Free energy of a mixed-spin Heisenberg cluster of six sites

Quantum spins a of size 1 and b, c, d, e, f of size 3/2 have H = ΣJ S·S′ = a·c + a·d + a·e + a·f + 3 (b·c + b·d). With ħ and Boltzmann's constant 1, bound F = −T ln Z at T = 5.

Bounds are rounded outwards (lower ones down, upper ones up), and the gaps between them come from the printed numbers.

There are 3 × 4⁵ = 3072 states. With X = S(S + 1) = 2 and 15/4, the means mₙ of Hⁿ over them are m₁ = 0, m₂ = ΣJ²XX′/3 = (4×2×(15/4) + 2×9×(15/4)²)/3 = 755/8 and, with no triangles, m₃ = −ΣJ³XX′/6 = −(4×2×(15/4) + 2×27×(15/4)²)/6 = −2105/16. Exact integer traces give the next ones as 682245/32, −5783305/64, 845859355/128, −13235330955/256.

Adding angular momenta, a·(c + d + e + f) ≥ −7 and 3 b·(c + d) ≥ −18, so H ≥ −25. Parallel spins give the ceiling 39/2.

Z/3072 is the mean over the spectrum of φ(x) = exp(−(1/5)x), whose derivatives alternate in sign. A Gauss, Radau or Lobatto rule replaces the spectrum by a few weighted nodes with the same first K moments. It fixes none, one or both of those two ends as nodes, and the others are the roots of an orthogonal polynomial. By Hermite's remainder it overestimates Z if it has a node at −25, and otherwise underestimates it.
K = 2: Radau gives (151/1151) φ(−25) + 0.8688 φ(151/40) ≈ 19.47 + 0.41, so F ≥ −55.099.
   Radau gives 0.80116 φ(−755/156) + (755/3797) φ(39/2) ≈ 2.1091 + 0.0040, so F ≤ −43.891.
K = 3: Lobatto gives 0.07033 φ(−25) + 0.7991 φ(−620/629) + 0.1306 φ(39/2) ≈ 10.44 + 0.97 + 0.003, so F ≥ −52.325.
   Gauss, from the roots of 1208x² + 1684x − 114005, gives 0.46422 φ(−10.437) + 0.5358 φ(9.043) ≈ 3.743 + 0.088, so F ≤ −46.866.
K = 4: Radau, from the roots of 239558x² − 1231501x − 16698696, gives 0.036075 φ(−25) + 0.57215 φ(−6.1654) + 0.3918 φ(11.31) ≈ 5.354 + 1.963 + 0.041, so F ≥ −50.130.
   Radau, from the roots of 378175x² + 3579827x − 20916290, gives 0.29859 φ(−13.548) + 0.6247 φ(4.082) + 0.07667 φ(39/2) ≈ 4.486 + 0.276 + 0.002, so F ≤ −47.955.
K = 5: Lobatto, from the roots of x² + 2.636x − 62.04, gives 0.023206 φ(−25) + 0.4167 φ(−9.304) + 0.5038 φ(6.668) + 0.05627 φ(39/2) ≈ 3.444 + 2.679 + 0.133 + 0.001, so F ≥ −49.319.
   Gauss, from the roots of x³ + 3.94328x² − 220.412x − 240.585, gives 0.172687 φ(−16.4518) + 0.57280 φ(−1.0765) + 0.2545 φ(13.58) ≈ 4.6371 + 0.7104 + 0.0168, so F ≤ −48.549.
K = 6: Radau, from the roots of x³ − 4.1962x² − 178.57x + 326.79, gives 0.014921 φ(−25) + 0.27282 φ(−12.372) + 0.5218 φ(1.787) + 0.1905 φ(14.78) ≈ 2.2145 + 3.2396 + 0.3650 + 0.0099, so F ≥ −48.965.
   Radau, from the roots of x³ + 13.2118x² − 132.676x − 753.210, gives 0.113694 φ(−18.2241) + 0.4831 φ(−4.394) + 0.3634 φ(9.406) + 0.03980 φ(39/2) ≈ 4.352 + 1.163 + 0.055 + 0.001, so F ≤ −48.738.

Twenty traces took 6 s. Gaps are relative to −T ln 3072 − F, which is 8.69 at the last row's midpoint, and K = 11 is skipped.
K | F ≥ | F ≤ | gap
6 | −48.965 | −48.738 | 2.6%
7 | −48.873 | −48.811 | 0.71%
8 | −48.847 | −48.832 | 0.17%
9 | −48.8408 | −48.8375 | 0.038%
10 | −48.83940 | −48.83876 | 0.0074%
12 | −48.839089 | −48.839068 | 0.00024%
13 | −48.8390802 | −48.8390770 | 3.7×10⁻⁵%
For the lower bound at K = 6, the bond-by-bond floor −65/2 gives −49.202, and the floor −24.72 from a certified diagonalization gives −48.958.

The susceptibility has χT = tr M²e^(−H/T)/Z, with M = ΣSᶻ. The same rules bound that trace, on the spectrum weighted by M², and it is divided by the opposite bound on Z. The mean of M² over all states is ΣX/3 = 83/12, that of M²H is (2/9)ΣJXX′ = 305/12, and higher powers of H give 71195/96, 1009895/192, 65671085/384, 997938095/768. With K = 12:
T | F ≥ | F ≤ | χT ≥ | χT ≤
20 | −162.987 | −162.986 | 5.774 | 5.775
10 | −85.008 | −85.007 | 4.920 | 4.921
5 | −48.840 | −48.839 | 3.951 | 3.952
5/2 | −33.834 | −33.826 | 3.42 | 3.46
5/4 | −28.36 | −28.12 | 3.09 | 4.60